Enclosing the natural occupation numbers of cis-HSNO

HSNO is a chain H–S–N–O with dihedral angle τ (0° is cis), with z pointing from S to N and H in the yz plane on the +y side. It has S–H = 1.36 Å, S–N = 1.89 Å, O–N = 1.17 Å, ∠HSN = 96°, ∠ONS = 116° and τ = 0°. Ĥ is the Coulomb Hamiltonian of 14 electrons (18 more are frozen) in 10 orbitals: 9a′² 10a′² 11a′² 2a″² 12a′² 3a″² 13a′² of Hartree–Fock (RHF) in cc-pVDZ, and the lowest 3 of the 4 virtual combinations closest to the STO-3G space. Its rounded integrals define a finite-basis problem, not the continuum one. Energies are in mEh, with totals counted from E(RHF) = −527.327 Eh. The Fock levels are 9a′ −898 (39% on O), 10a′ −710 (42% on O), 11a′ −706 (54% on O), 2a″ −649 (55% on O), 12a′ −533 (65% on S), 3a″ −400 (94% on S), 13a′ −394, 4a″ 141 (58% on N), 14a′ 219 (53% on S) and 15a′ 383 (50% on H). Percentages are uncertified weights of orbitals on atoms and, below, of vectors in excitations i → a of the RHF determinant (only the largest are listed).

ψ is the lowest of 2528 ¹A′ states (in Cs), and n₁ ≥ … ≥ n₁₀ are the eigenvalues of its spin-summed one-electron density matrix. Given sharp floors L under its energy and β under the next level, bound them from the energies E and occupations of trial states φ: configuration interaction truncated by excitation rank. Bounds are rounded outwards. Widths are taken from the printed bounds; other table entries, intermediate steps and diagnostics use unrounded values.

As an exception, sums of occupations come from their rounded bounds. The margin (±) from Weyl's inequality is rounded up.

The second ¹A′ level (60% 3a″ → 4a″), rounded down, is β = 96. A verified Cholesky factorization of Ĥ − β plus a rank-one term proves that only ψ lies below it (this step needs the whole matrix, and is not timed below). A converged Temple bound gives L ≈ −101.04447. By Eckart, the angle between φ and ψ has sin²θ ≤ (E − L)/(β − L). Half of any orbital's occupation is a probability, sin²α, and no measurement separates two states by more than their angle, so α moves by at most θ. By min–max this holds for each n_k.

CISDT lies 3.9554 above L, so θ ≤ arcsin √(3.9554/197.044) ≈ 0.1422. Its n₈ = 0.0917 has α = 0.2158, so ψ's lies between 2 sin²(0.2158 − θ) and 2 sin²(0.2158 + θ), in [0.010, 0.246]. Its n₇ = 1.9282 has α = 1.3801, so ψ's lies between 2 sin²(1.3801 − θ) and 2 sin²(1.3801 + θ), in [1.786, 1.996]. Weyl's inequality with the trace distance gives only n₈ = 0.0917 ± 0.284, which does not even prove it positive. The last column divides by the uncertified true n₈ = 0.101.
φ | dimension | ms to find φ | E − L | θ ≤ | true θ (uncertified) | n₇ of φ | of ψ | n₈ of φ | of ψ | width/n₈
RHF | 1 | <0.1 | 101 | 0.799 | 0.33 | 2 | [0.974, 2] | 0 | [0, 1.026] | 10
CISD | 136 | 1 | 7.68 | 0.199 | 0.081 | 1.9312 | [1.717, 2] | 0.0826 | [0, 0.309] | 3.1
CISDT | 604 | 22 | 3.96 | 0.143 | 0.048 | 1.9282 | [1.786, 1.996] | 0.0917 | [0.010, 0.246] | 2.3
CISDTQ | 1528 | 340 | 0.140 | 0.0267 | 0.0074 | 1.9215 | [1.899, 1.941] | 0.1002 | [0.078, 0.125] | 0.47
CISDTQ5 | 2268 | 1300 | 0.0343 | 0.0132 | 0.0034 | 1.9213 | [1.910, 1.932] | 0.1006 | [0.089, 0.113] | 0.24

With CISDTQ5's θ ≤ 0.0132:
occupation | φ's natural orbital | in φ | α | in ψ
n₁ | 54% 9a′ | 1.9984 | 1.5423 | [1.9965, 1.9996]
n₂ | 38% 9a′ | 1.9944 | 1.5176 | [1.9912, 1.9969]
n₃ | 51% 11a′ | 1.9846 | 1.4828 | [1.9796, 1.9889]
n₄ | 91% 3a″ | 1.9840 | 1.4812 | [1.9789, 1.9884]
n₅ | 72% 12a′ | 1.9772 | 1.4638 | [1.971, 1.983]
n₆ | 89% 13a′ | 1.9393 | 1.3957 | [1.929, 1.949]
n₇ | 91% 2a″ | 1.9213 | 1.3711 | [1.910, 1.932]
n₈ | 100% 4a″ | 0.1006 | 0.2262 | [0.089, 0.113]
n₉ | 98% 14a′ | 0.0756 | 0.1957 | [0.065, 0.086]
n₁₀ | 98% 15a′ | 0.0248 | 0.1115 | [0.019, 0.031]

The weak occupations, from n₈ on, add up to [0.173, 0.230], while 14 less the others gives [0.162, 0.244]. Between 0.02 and 1.98, a common rule for choosing active orbitals, lie n₆ to n₉, and n₃, n₄, n₅ and n₁₀ remain undecided. Lowering L by 0.1 would widen n₈ to [0.078, 0.125], by 1 to [0.046, 0.173] and by 10 to [0, 0.376].

Varying S–N, with new orbitals, CISDTQ5 gives:
S–N | E − L | β − L | θ ≤ | n₇ of φ | of ψ | n₈ of φ | of ψ
1.60 Å | 0.0110 | 283 | 0.00625 | 1.9290 (2a″) | [1.9242, 1.9336] | 0.0907 (4a″) | [0.085, 0.096]
1.89 Å | 0.0343 | 197 | 0.0132 | 1.9213 (2a″) | [1.910, 1.932] | 0.1006 (4a″) | [0.089, 0.113]
2.20 Å | 0.0821 | 126 | 0.0256 | 1.8642 (13a′) | [1.837, 1.889] | 0.1620 (14a′) | [0.135, 0.192]
2.60 Å | 0.154 | 69 | 0.0473 | 1.7473 (13a′) | [1.681, 1.807] | 0.2840 (14a′) | [0.221, 0.354]
3.00 Å | 0.218 | 40 | 0.0738 | 1.6160 (13a′) | [1.493, 1.726] | 0.4149 (14a′) | [0.302, 0.541]